O(8) quantum rotors on the honeycomb lattice with second neighbours

Each site of the infinite honeycomb lattice with second neighbours (short bonds to first and long bonds to second neighbours) has a unit vector n with 8 components, whose squared angular momentum L² has levels l(l + 6). A site has 3 short bonds and 6 long bonds.
H = ½ Σ L_i² − 8 Σ_short n_i·n_j − 0.8 Σ_long n_i·n_j.
Bound the ground-state energy per site, e.

Bounds are rounded outwards (lower ones down, upper ones up). Gaps come from the printed bounds.

Write the coupling as −14.4n·γn, where the matrix γ has 5/18 on short bonds and 1/36 on long bonds. Then −1 ≤ γ ≤ 1, and dropping L² gives e ≥ −14.4. Next give each bond the share |γ_ij| of its ends' kinetic energy. Its ground state is rotation invariant, and there it is |γ_ij| times the pendulum L² − 28.8 cos θ, with cos θ = n_i·n_j, which is tridiagonal on the zonal harmonics C_l, since cos θ C_l = ((l + 6)C_(l+1) + l C_(l−1))/(2l + 6). Its off-diagonal entries are negative, so putting any positive numbers in place of the C_l bounds it by the least ratio of a row's value to its C_l. Successive ratios C_l/C_(l−1) = 0.351, 0.273, 0.217, 0.179, 0.199, 1, 1, … give at least −10.15. The shares add up to ½ per site, so e ≥ −5.075.

Completing a square gives L_i² ≥ div F_i − F_i² for any tangent field F_i. For a matrix B = b(γ), let F_i be the part of (Bn)_i tangent to the sphere, and s = n_i·(Bn)_i. Then L_i² ≥ 7(B_ii − s) + s² − (Bn)_i², and s² − 7s ≥ −49/4. What is left of H is a quadratic form in unit vectors, which its extreme eigenvalue bounds, so
e ≥ (7/2) tr b − 49/8 − ½ max(b² + 28.8γ),
with the trace taken per site and the maximum over −1 ≤ γ ≤ 1. Closed walks, with steps u = 5/18 and v = 1/36, give tr γ² = 3u² + 6v² = 17/72, tr γ³ = 18u²v + 12v³ = 151/3888, tr γ⁴ = 15u⁴ + 180u²v² + 90v⁴ ≈ 0.100, tr γ⁵ = 240u⁴v + 1260u²v³ + 360v⁵ ≈ 0.0418 and tr γ⁶ = 93u⁶ + 3240u⁴v² + 9450u²v⁴ + 2040v⁶ ≈ 0.0580, while tr γ = 0.
b = 5.07 − 2.84γ has tr b = 5.07 and b² + 28.8γ = 25.7049 + 0.0024γ + 8.0656γ² ≤ 33.773, so e ≥ −5.267.
b = 5.47 − 2.95γ − 1.27γ² has tr b ≈ 5.17014 and b² + 28.8γ = 29.9209 − 3.473γ − 5.1913γ² + 7.493γ³ + 1.6129γ⁴ ≤ 30.363, so e ≥ −3.212.
b = 5.46 − 2.68γ − 1.13γ² − 0.64γ³ has tr b ≈ 5.16834 and b² + 28.8γ = 29.8116 − 0.4656γ − 5.1572γ² − 0.932γ³ + 4.7073γ⁴ + 1.4464γ⁵ + 0.4096γ⁶ ≤ 29.823, so e ≥ −2.948.
The spherical model's b = √(28.8 − 28.8γ) has tr b ≥ 5.1429 by Gauss quadrature, so e ≥ −2.525, which is the spin-wave energy less 49/8.

From above, independent rotors with |ψ|² = exp(κ cos θ) have ⟨cos θ⟩ = m(κ) = I₄(κ)/I₃(κ) and energy (7/8)κm − 14.4m². At κ = 6.6, m = 0.5811 and e ≤ −1.506. The bound from a Jastrow state, |ψ|² = exp(−0.21 × potential energy), is only −1.191. Let |ψ|² be the distribution of the directions of Gaussian vectors, each component with covariance R = (28.8 + 0.19 − 28.8γ)^(−1/2), plus 0.03 in every entry. Their correlation ρ ≥ 0.33253 and 0.23076 across bonds gives ⟨n_i·n_j⟩ = (1225π/4096)ρ ₂F₁(½, ½; 5; ρ²) ≥ 0.31419 and 0.21739. The kinetic energy is ⅛ of the Fisher information under rotations, which forgetting the lengths can't raise. So it is at most 7(R_ii (R⁻¹)_ii − 1) ≤ 2.3964, and e ≤ 2.3964 − 12 × 0.31419 − 2.4 × 0.21739 ≤ −1.895.

The table collects the lower bounds, by the degree of b. Gaps to −1.895 are relative to the best trial state's |e|, 1.895.
method | e ≥ | gap | seconds
single bonds | −5.075 | 168% | –
degree 1 | −5.267 | 178% | 0.005
degree 2 | −3.212 | 69% | 0.007
degree 3 | −2.948 | 56% | 0.009
degree 5 | −2.648 | 40% | 0.02
degree 8 | −2.560 | 35% | 0.09
square root | −2.525 | 33% | 0.2
So −2.525 ≤ e ≤ −1.895. Second-order perturbation theory gives −(3/2 × 64 + 3 × 0.64)/56 ≈ −1.749, above a trial state. Spin waves give −14.4 + 7/2 × 5.143 ≈ 3.60, above a trial state.

With the coupling scaled, and the better lower bound's gap relative to the size of the upper bound:
factor | e ≥ (bonds) | e ≥ (square root) | e ≤ | state | gap
1/8 | −0.1143 | −0.0320 | −0.0269 | Jastrow | 19%
1/4 | −0.4428 | −0.1311 | −0.1041 | Jastrow | 26%
1/2 | −1.602 | −0.553 | −0.419 | Gaussian | 32%
2 | −14.06 | −9.47 | −8.03 | product | 18%
4 | −35.14 | −27.73 | −25.79 | product | 7.5%
16 | −181.62 | −164.53 | −160.98 | product | 2.2%